Bounds from closed walks for the mass-imbalanced Hubbard model on a two-dimensional net with four-rings, 8-rings and three sites per cell at n = 1

Spin-½ electrons move on an infinite two-dimensional lattice with sites A, B and C in each cell. Each cell's bonds, with the far end's cell offset in brackets, are of three types:
  α: A–B, with t↑ = 1, t↓ = 0.2
  β: A–B(0,1), B–A(0,1), with t↑ = 1, t↓ = 0.2
  γ: B–C, B–C(1,1), with t↑ = 1.5, t↓ = 0.3
Coordination numbers are 3 for A, 5 for B, and 2 for C.

  H = Σ_bonds [−t↑ T↑_ij − t↓ T↓_ij] + Σ_sites U d_i,

with T↑_ij = c†_i↑ c_j↑ + h.c., T↓_ij = c†_i↓ c_j↓ + h.c., n_i = n_i↑ + n_i↓ and d_i = n_i↑ n_i↓. Here U = 2. There is n = 1 electron per site, with any magnetization, and e is the ground-state energy per site. What do closed walks prove about e and ⟨d⟩?

Bounds are rounded outwards (lower ones down, upper ones up). Gaps come from the printed bounds, as does the percentage after “at least”, which is rounded down.

The Langer–Mattis bound. The lattice is bipartite, with A and C on one side and B on the other, so averaging over particle–hole conjugation makes every ⟨n_iσ⟩ = ½. Then b_iσ = (2n_i,−σ − 1)c_iσ has {b, b†} = 1 and ⟨{c, b†}⟩ = 0, so c and b obey Pauli's principle as two orbitals would. Since d = (c†b + b†c)/4 + n_σ/2, H is quadratic in them apart from U/4 per site, and a level ε of the spin-up hopping matrix gives the block [[ε, 5/12], [5/12, 0]] for spin up and 0.2 times that for spin down, with U shared in the ratio of the hoppings. Filling the negative levels gives
  e ≥ 0.5 − avg √(0.36ε² + 0.25),
where avg is the mean over that matrix's spectrum. The Fermi sea of the mean hopping in a staggered magnetic field ±Δ has ⟨d_i⟩ = ¼ − m_i², m_i being its staggered shift of ⟨n_i↑⟩. With |U|m² ≥ 2Δm − Δ²/|U|,
  e ≤ 0.5 + Δ²/2 − avg √(0.36ε² + Δ²).

At wave vector k the levels solve ε³ − (7.5 + 4 cos k₂ + 4.5 cos(k₁ + k₂) + 2 cos 2k₂)ε = 0. Let w count the walks of j steps to each site, weighted by the product of their t. Then Σw², averaged over the start, is M_2j = avg ε^2j.
  From A, by j:
    1: 1 on B(0,−1), B, B(0,1). Σw² = 3.
    2: 3 on A; 2 on A(0,−1), A(0,1); 1.5 on C(0,−1), C, C(0,1), C(1,0), C(1,1), C(1,2); 1 on A(0,−2), A(0,2). Σw² = 32.5.
    3: 11.5 on B; 10.5 on B(0,−1), B(0,1); 3 on B(0,−2), B(0,2); 2.25 on B(−1,−2), B(−1,−1), B(−1,0), B(1,0), B(1,1), B(1,2); 1 on B(0,−3), B(0,3). Σw² = 403.125.
    4: 32.5 on A; 25 on A(0,−1), A(0,1); 20.625 on C, C(1,1); 19.125 on 4 sites; 14.5 on A(0,−2), A(0,2); 6.75 on A(−1,−1), A(1,1); 4.5 on 8 sites; 4 on A(0,−3), A(0,3); 3.375 on 6 sites; 2.25 on 4 sites; 1.5 on 4 sites; 1 on A(0,−4), A(0,4). Σw² = 5425.3125.
  From B, by j:
    1: 1.5 on C, C(1,1); 1 on A(0,−1), A, A(0,1). Σw² = 7.5.
    2: 7.5 on B; 2.25 on B(−1,−1), B(1,1); 2 on B(0,−1), B(0,1); 1 on B(0,−2), B(0,2). Σw² = 76.375.
    3: 14.625 on C, C(1,1); 11.5 on A; 10.5 on A(0,−1), A(0,1); 3.375 on C(−1,−1), C(2,2); 3 on 6 sites; 2.25 on 6 sites; 1.5 on 4 sites; 1 on A(0,−3), A(0,3). Σw² = 898.6875.
    4: 76.375 on B; 34 on B(0,−1), B(0,1); 33.75 on B(−1,−1), B(1,1); 19 on B(0,−2), B(0,2); 9 on B(−1,−2), B(−1,0), B(1,0), B(1,2); 5.0625 on B(−2,−2), B(2,2); 4.5 on B(−1,−3), B(−1,1), B(1,−1), B(1,3); 4 on B(0,−3), B(0,3); 1 on B(0,−4), B(0,4). Σw² ≈ 11636.
  From C, by j:
    1: 1.5 on B(−1,−1), B. Σw² = 4.5.
    2: 4.5 on C; 2.25 on C(−1,−1), C(1,1); 1.5 on A(−1,−2), A(−1,−1), A(−1,0), A(0,−1), A, A(0,1). Σw² = 43.875.
    3: 14.625 on B(−1,−1), B; 3.375 on B(−2,−2), B(1,1); 3 on B(−1,−2), B(−1,0), B(0,−1), B(0,1); 1.5 on B(−1,−3), B(−1,1), B(0,−2), B(0,2). Σw² = 495.5625.
    4: 43.875 on C; 27 on C(−1,−1), C(1,1); 20.625 on A(−1,−1), A; 19.125 on 4 sites; 9 on C(0,−1), C(0,1); 5.0625 on C(−2,−2), C(2,2); 4.5 on 10 sites; 3.375 on 6 sites; 2.25 on 4 sites; 1.5 on 4 sites. Σw² ≈ 6210.2.
Carried on to j = 6, this gives M_2 = (3 + 7.5 + 4.5)/3 = 5, M_4 = (32.5 + 76.375 + 43.875)/3 = 611/12, M_6 = (403.125 + 898.6875 + 495.5625)/3 = 599.125, M_8 ≈ 7757.0, M_10 ≈ 107610 and M_12 ≈ 1570100. Numbers marked ≈ are rounded from exact fractions, which the later steps use.

In x = ε², the square root has negative even derivatives and positive odd ones. So Gauss's quadrature overestimates its mean, and Radau's, with an extra node at x = 0, underestimates it.
  One Gauss node, at M_2: e ≥ 0.5 − √(0.36 × 5 + 0.25) ≥ −0.9318.
  One Radau node, at M_4/M_2 = 611/60 with weight M_2²/M_4 = 300/611, and Δ = 0.7: 0.5 + 0.245 − (311/611) × 0.7 − (300/611)√(0.36 × 611/60 + 0.49) gives e ≤ −0.6122.
More nodes are zeros of the orthogonal polynomials P_(j+1) = εP_j − a_j P_(j−1), with a_j = 5, 311/60, 58049/18660, ≈7.2448, ≈3.0974, ≈5.5377. An equation with ≈ has rounded coefficients, and the nodes solve the exact one. Each sum is of weight × square root, and its bound is certified from unrounded values.
  Gauss, to M_6: 3732x² − 49614x + 58049 = 0 at 1.29644 and 11.99777; 0.65392 × 0.84659 + 0.34608 × 2.13757 ≈ 1.29337, so e ≥ −0.7934.
  Radau, to M_8, Δ = 0.62: x² − 20.539x + 89.33 ≈ 0 at 6.25300 and 14.28597; 0.42037 × 0.62000 + 0.40839 × 1.62342 + 0.17124 × 2.35103 ≈ 1.32621, so e ≤ −0.6340.
  Gauss, to M_10: x³ − 23.636x² + 130.51x − 48.179 ≈ 0 at 0.39726, 7.91304 and 15.32610; 0.49907 × 0.62691 + 0.38790 × 1.76031 + 0.11303 × 2.40154 ≈ 1.26714, so e ≥ −0.7672.
  Radau, to M_12, Δ = 0.61: x³ − 29.174x² + 244.25x − 542.86 ≈ 0 at 3.53289, 9.54813 and 16.09304; 0.38307 × 0.61000 + 0.23173 × 1.28216 + 0.30829 × 1.95178 + 0.07691 × 2.48306 ≈ 1.32347, so e ≤ −0.6374.
Walks of 16 steps give −0.7620 ≤ e ≤ −0.6380, and of 24 steps give −0.7601 ≤ e ≤ −0.6383, and of 32 steps give −0.7600 ≤ e ≤ −0.6383, in <0.1 s. By Radau's rule the lower formula is at most −0.7599.

Anderson's bound instead spreads one cell of H − μN over equivalent terms of an operator h on the sites A00 A01 B01 C01 A02 C12, numbered from 1, and takes its lowest level over all particle numbers. Sites are named by position, so B10 is site B of cell (1,0). The best weights, at μ = 1, round to
  h = −0.2 T↓_23 − 0.4(T↓_13 + T↓_35)/2 − 0.6(T↓_34 + T↓_36)/2 − T↑_23 − 2(T↑_13 + T↑_35)/2 − 3(T↑_34 + T↑_36)/2 + 1.33(d_1 + d_5)/2 + 0.67 d_2 + 2 d_3 + 2(d_4 + d_6)/2 − 0.67(n_1 + n_5)/2 − 0.33 n_2 − n_3 − (n_4 + n_6)/2.
With 0, 1, 2, … electrons the lowest levels are about 0.00, −3.47, −4.25, −4.65, −4.97, −5.26, −5.502, −5.26, −4.97, −4.65, −4.25, −3.47, 0.00. The proved minimum gives e ≥ [−5.5020 + 1 × 3]/3 = −0.8340.
Below, U varies, and the best bounds' gap is relative to |upper bound|. Where it is lower, the upper bound is from a state with the down spins frozen on one sublattice.
U | Langer–Mattis | cluster | upper bound | gap
0.5 | −0.9540 | −1.0241 | −0.9213 | 3.5%
1 | −0.8812 | −0.9566 | −0.8185 | 7.7%
2 | −0.7600 | −0.8340 | −0.6383 | 19%
4 | −0.5824 | −0.6400 | −0.4408 | 32%
8 | −0.3797 | −0.4107 | −0.2751 | 38%
The cluster is better in no row. At large U the two formulas tend to −3.6/|U| and −1.8/|U|.

At U = 2, a Hartree–Fock state (local spins up to 0.41, a net spin of 0.17 per site) improves the upper bound to −0.6743, so at least 29% of the gap between the two 32-step bounds lies on the upper side. Thus −0.7600 ≤ e ≤ −0.6743. The lower bound comes from walks of 32 steps, by a separate certificate that is not shown. Since e is concave in U with slope ⟨d⟩, the chord to U = 8 gives ⟨d⟩ ≥ (−0.3797 + 0.6743)/6 ≥ 0.049, and that to U = 0.5 gives ⟨d⟩ ≤ (−0.6743 + 0.9540)/1.5 ≤ 0.187. Uncertified, the 32-step lower bound's slope is 0.109, and the best trial state has 0.137.